Free energy of the four-state Potts antiferromagnet on the stacked trellis lattice with two types of bond

The infinite stacked trellis lattice has sites A and B in each cell (x,y,z). With a bare letter meaning cell 0, the bonds of type 1 are the translates of A–A(1,0,0), A–A(0,0,1), A–B, A–B(−1,0,0), B–B(1,0,0) and B–B(0,0,1); those of type 2 are the translates of A–B(0,−1,0). Each site has one of the colours a, b, c, d, and δᵢⱼ is 1 for equal colours and 0 otherwise. The Boltzmann weight has a factor (4/5)^δᵢⱼ for each bond of type 1 and (2/5)^δᵢⱼ for each bond of type 2. Z sums these weights on a box of N sites with free boundaries. Bound p = lim (ln Z)/N, which is −βf per site.

Bounds are rounded outwards (lower ones down, upper ones up). Gaps and percentages come from the printed numbers, unless stated otherwise.

The best product state found is uniform. By Gibbs–Bogoliubov, p is at least any state's entropy plus its mean log weight, here ln 4 + (3/4) ln(4/5) + (1/8) ln(2/5), so p ≥ 1.1044.

Order the sites by z, then y, then x, then letter, and write the weight as a product of one factor W per site, which depends on that site and on a few earlier ones, its shield. Summing over the last site turns its W into a number R(shield), and so on backwards, so each site multiplies Z by between min R and max R. Moving a positive factor from some sites in one W to their translates in another leaves p unchanged, and can make R more even. Each site is numbered 0, and its shield 1, 2, … is the first k of its list, but always includes those before the semicolon, with which it interacts.
A: B(−1,0,0), A(−1,0,0), B(0,−1,0), A(0,0,−1); B(1,−1,0), B(0,0,−1), A(1,0,−1), B(2,−1,0)
B: A, B(−1,0,0), B(0,0,−1); B(1,−1,0), A(0,1,−1), B(1,0,−1), A(1,0,−1), B(2,−1,0)
Shield states are listed up to permuting the colours.

With nothing moved, only the sites that interact with site 0 matter.
A: W = (4/5)^(δ₀₁ + δ₀₂ + δ₀₄) · (2/5)^δ₀₃, so R(aaaa) = 128/625 + 3 = 2003/625, R(aaab) = R(abaa) = R(abbb) = 382/125, R(aaba) = 364/125, R(aabb) = R(abab) = R(abba) = 74/25, R(aabc) = R(abca) = R(abcb) = 71/25, R(abac) = R(abbc) = R(abcc) = 73/25, R(abcd) = 3×4/5 + 2/5 = 14/5.
B: W = (4/5)^(δ₀₁ + δ₀₂ + δ₀₃), so R(aaa) = 64/125 + 3 = 439/125, R(aab) = R(aba) = R(abb) = 16/25 + 4/5 + 2 = 86/25, R(abc) = 3×4/5 + 1 = 17/5.
Hence 14/5 × 17/5 ≤ e^(2p) ≤ 2003/625 × 439/125, and 1.126 ≤ p ≤ 1.211.

At k = 3, move factors from 1,2 of A to 0,1 of B.
A: W = (4/5)^(δ₀₁ + δ₀₂ + δ₀₄) · (2/5)^δ₀₃ · (16/17)^δ₁₂, so R(aaaa) = 3.016, R(aaab) = 2.876, R(aaba) = 2.741, R(aabb) = 2.786, R(aabc) = 0.6024 + 0.3765 + 0.7529 + 0.9412 = 2.673, R(abaa) = R(abbb) = 0.256 + 0.800 + 2 = 3.056, R(abab) = R(abba) = 2.960, R(abac) = R(abbc) = R(abcc) = 2.920, R(abca) = R(abcb) = 2.840, R(abcd) = 2.800.
B: W = (4/5)^(δ₀₁ + δ₀₂ + δ₀₃) · (17/16)^δ₀₁, so R(aaa) = 68/125 + 3 = 443/125, R(aab) = R(aba) = 17/25 + 4/5 + 2 = 87/25, R(abb) = 17/20 + 16/25 + 2 = 349/100, R(abc) = 17/20 + 2×4/5 + 1 = 69/20.
Hence, rounding outwards, 2.672 × 69/20 ≤ e^(2p) ≤ 3.056 × 443/125, and 1.110 ≤ p ≤ 1.192.

At k = 4, move factors from 1,3 of A to 0,4 of B; 1,2 of B to 0,1 of A and 2,3 of A to 1,4 of B.
A: W = (4/5)^(δ₀₁ + δ₀₂ + δ₀₄) · (2/5)^δ₀₃ · (21/22)^δ₁₃ · (52/51)^δ₀₁ · (40/41)^δ₂₃, so R(aaaa) = 2.988, R(aaab) = 2.851, R(aaba) = 2.922, R(aabb) = 2.973, R(aabc) = R(abca) = 2.853, R(abaa) = 2.922, R(abab) = 2.831, R(abac) = 0.3114 + 2×0.7636 + 0.9545 ≈ 2.793, R(abba) = 2.900, R(abbb) = 0.7958 + 0.2498 + 2×0.9756 ≈ 2.997, R(abbc) = 2.864, R(abcb) = 2.856, R(abcc) = 2.936, R(abcd) = 2.816.
B: W = (4/5)^(δ₀₁ + δ₀₂ + δ₀₃) · (22/21)^δ₀₄ · (51/52)^δ₁₂ · (41/40)^δ₁₄, so R(aaaa) = 3.555, R(aaab) = 3.491, R(aaba) = 3.489, R(aabb) = 0.6277 + 0.8220 + 2×0.9808 ≈ 3.411, R(aabc) = 3.421, R(abaa) = 3.557, R(abab) = 3.478, R(abac) = R(abbc) = 3.488, R(abba) = 0.859 + 0.656 + 2×1.025 = 3.565, R(abbb) = 3.470, R(abca) = 3.524, R(abcb) = R(abcc) = 3.438, R(abcd) = 3.448.
Hence, rounding outwards, 2.793 × 3.411 ≤ e^(2p) ≤ 2.997 × 3.566, and 1.127 ≤ p ≤ 1.185.

At k = 5, move factors from 2,3 of A to 0,5 of A; 1,2 of A to 0,1 of B; 1,3 of A to 0,4 of B; 3,4 of A to 0,5 of B and 1,2 of B to 0,1 of A.
A: W = (4/5)^(δ₀₁ + δ₀₂ + δ₀₄) · (2/5)^δ₀₃ · (31/30)^(δ₀₅ − δ₂₃) · (65/66)^δ₁₂ · (31/32)^δ₁₃ · (27/28)^δ₃₄ · (46/45)^δ₀₁. The 51 sums run from R(aabcb) = 0.644 + 0.407 + 0.788 + 0.985 = 2.824 to R(aabac) = 0.515 + 0.394 + 1.018 + 0.985 = 2.912.
B: W = (4/5)^(δ₀₁ + δ₀₂ + δ₀₃) · (66/65)^δ₀₁ · (32/31)^δ₀₄ · (28/27)^δ₀₅ · (45/46)^δ₁₂. The 51 sums run from R(aabaa) = 0.681 + 0.783 + 2×0.978 = 3.420 to R(abbcc) = 0.8123 + 0.6400 + 1.0705 + 1 ≈ 3.523.
Hence, rounding outwards, 2.824 × 3.419 ≤ e^(2p) ≤ 2.912 × 3.523, and 1.133 ≤ p ≤ 1.165.

Next, arbitrary moved factors are optimized for each side separately, the lower one by a local search. The upper bound is then the Markov entropy decomposition, which replaces the entropy per site by that of a site given its shield. Gaps are relative to Δ = p − 1.1044, the gain over uniformly random states, which is 0.0464 at the midpoint of the best bounds.
k | shield states | p ≥ | p ≤ | gap/Δ | time
3 | 20 | 1.129 | 1.184 | 119% | 0.06 s
4 | 30 | 1.134 | 1.184 | 108% | 0.06 s
5 | 102 | 1.143 | 1.161 | 39% | 0.09 s
6 | 374 | 1.145 | 1.157 | 26% | 0.1 s
7 | 1,430 | 1.1478 | 1.1536 | 13% | 0.4 s
8 | 5,590 | 1.1485 | 1.1531 | 9.9% | 2 s

Adding B(1,−1,0) for A and A(0,1,−1) for B at k = 5 divides the gap by 2.8, while adding B(1,−1,0) for B at k = 4 removes 9.1% of it. The Bethe approximation, 1.1512, is not excluded by the bounds. At k = 6, the upper bound is 1.211 with nothing moved, no better with one-site factors, 1.158 with pairs and 1.157 with triples, as with all factors. Leaving one site that doesn't interact with site 0 out of a k = 6 shield raises the unrounded upper bound by these shares of Δ: for A, B(1,−1,0) 22%, B(0,0,−1) 6.4%; for B, B(1,−1,0) 24%, A(0,1,−1) 20%, B(1,0,−1) 7.5%.

The local distribution that attains the k = 8 upper bound has, uncertified, ⟨δᵢⱼ⟩ = 0.205 on type 1 and ⟨δᵢⱼ⟩ = 0.114 on type 2, against 0.250 and 0.250 in the product state. With the weight (2/5)^(δᵢⱼ) changed to w^(δᵢⱼ), w = 3/10 gives p ≤ 1.1386 and w = 8/15 gives p ≤ 1.1718. As p is convex in ln w, with slope (1/2)⟨δᵢⱼ⟩ on type 2, chords to p ≥ 1.1485 prove 0.068 ≤ ⟨δᵢⱼ⟩ ≤ 0.162, averaged over bonds of type 2.